Can H₁₃¹²⁺ as a centred hexagonal prism hold together at any size?

Nucleus 1 (charge 1) is at (0,0,0); nuclei 2–7 (charge 1) are at height z = 0.8a, a from the z axis, at azimuths 0°, 60°, …, 300°; nuclei 8–13 (charge 1) are at height z = −0.8a, a from the z axis, at azimuths 0°, 60°, …, 300°. They are held fixed. An electron in ℝ³, at distances r₁, …, r₁₃ from them, has H = −½Δ − 1/r₁ − … − 1/r₁₃ in atomic units. Does its ground energy E(a), plus the nuclear repulsion, ever fall below hydrogen's −0.5? If the charges are multiplied by t, below which t* does some size fall under the scaled atom's −0.5t²?

Bounds are rounded outwards (lower ones down, upper ones up), with coefficients of −1/a² rounded up and sizes after "up to" rounded down. The gap comes from the printed bounds.

The point group D₆h makes the sites within {2–13} equivalent. The repulsion is u/a with u = 12/1 + 12/1.28 + 6/1.6 + 12/1.73 + 12/1.89 + 6/2 + 12/2.36 + 6/2.56, which with exact distances is between 48.8 and 48.9. So H₁₃¹²⁺ can be bound only where B = a(−0.5 − E) exceeds u.

Large a. For any vector field F, ‖∇ψ + Fψ‖² ≥ 0 shows that E is above the least value of W = potential + ½div F − ½F². Take F radial, of size Z(1 − r²/(0.5a)²), within 0.5a of each nucleus Z, and zero elsewhere. There the other charges Z′, at distances xa, attract by at most Φ/a + Gr/a², with Φ = Σ Z′/x and G = Σ Z′/(x(x − 0.5)). So W ≥ −Z²/2 − Φ/a − Gr/a² + (Z²r²/2 − 2Zr)/(0.5a)². Minimizing over r leaves −Z²/2 − Φ/a − (2 + 0.25G/Z)²/(0.5a²). Outside, W is harmonic, and it jumps up on leaving a sphere, so it is no lower. With exact distances and Φ and G rounded up, E is above the least of these:
site 1: Φ = 12/1.28 ≈ 9.38 and G = 12/(1.28×0.781) ≈ 12.01, giving −0.5 − 9.38/a − 50.1/a²;
site 2: Φ = 2/1 + 1/1.28 + 1/1.6 + 2/1.73 + 2/1.89 + 1/2 + 2/2.36 + 1/2.56 ≈ 7.36 and G = 2/(1×0.5) + 1/(1.28×0.781) + 1/(1.6×1.1) + 2/(1.73×1.23) + 2/(1.89×1.39) + 1/(2×1.5) + 2/(2.36×1.86) + 1/(2.56×2.06) ≈ 8.25, giving −0.5 − 7.36/a − 33.1/a².

Small a. E rises with a (Lieb–Simon) from the united atom's −84.5, so B ≤ u up to a = 48.8/84 ≥ 0.58. Birman–Schwinger floors carry that on. They keep one shell of Sturmians a site, and overstate the attraction by giving all later shells the next one's strength, 1/2:
E(0.58) ≥ −25.4 covers a ≤ 48.8/24.9, so up to 1.9.
From 1.9 on, the large-a formula gives B ≤ 35.8 ≤ 48.8. So no size of this H₁₃¹²⁺ is bound. It takes one step with one shell (20 ms) and one step with 2 shells (20 ms).

Charges times t, at size a/t, have t² times the energy and t³ times the repulsion, so t* = sup B/u. (Below it the cluster beats one atom and bare nuclei, though it may still break up in other ways.) The floors below use 17 shells, or where starred Neumann bracketing with a sphere around each nucleus. Between rows E rises, and a²E lies above its chord, being a minimum of functions linear in a. That gives a ceiling on B throughout the stretch from the row before. The last column, from Gaussians, is uncertified.
a | E ≥ | B ≤ | B ≤, throughout | B ≈
0.5 | −16.83 | 8.17 | 8.42 | 8.16
1 | −9.473 | 8.98 | 8.98 | 8.97
1.5 | −6.660 | 9.24 | 9.24 | 9.24
2 | −5.171 | 9.35 | 9.35 | 9.34
2.5 | −4.251 | 9.38 | 9.38 | 9.37
3 | −3.630 | 9.39 | 9.40 | 9.38
4 | −2.850 | 9.40 | 9.44 | 9.38
5 | −2.386 | 9.43 | 9.45 | 9.37
6 | −2.082 | 9.50 | 9.50 | 9.37
8 | −1.720 | 9.76 | 9.77 | 9.37
10 | −1.532 | 10.32 | 10.32 | 9.37
12 | −1.439 | 11.27 | 11.27 | 9.37
15 | −1.319* | 12.29 | 12.29 | 9.37
20 | −1.086* | 11.72 | 12.29 | 9.37
Beyond 20, the large-a formula gives B ≤ 11.89. As a → ∞, hydrogen's 1s orbital takes B to its Φ, at least 9.37. The ceiling 12.29 comes from 15 ≤ a ≤ 20. So 9.37/48.9 ≤ t* ≤ 12.29/48.8, or t* is in [0.191, 0.252], a gap of 32% of the lower end.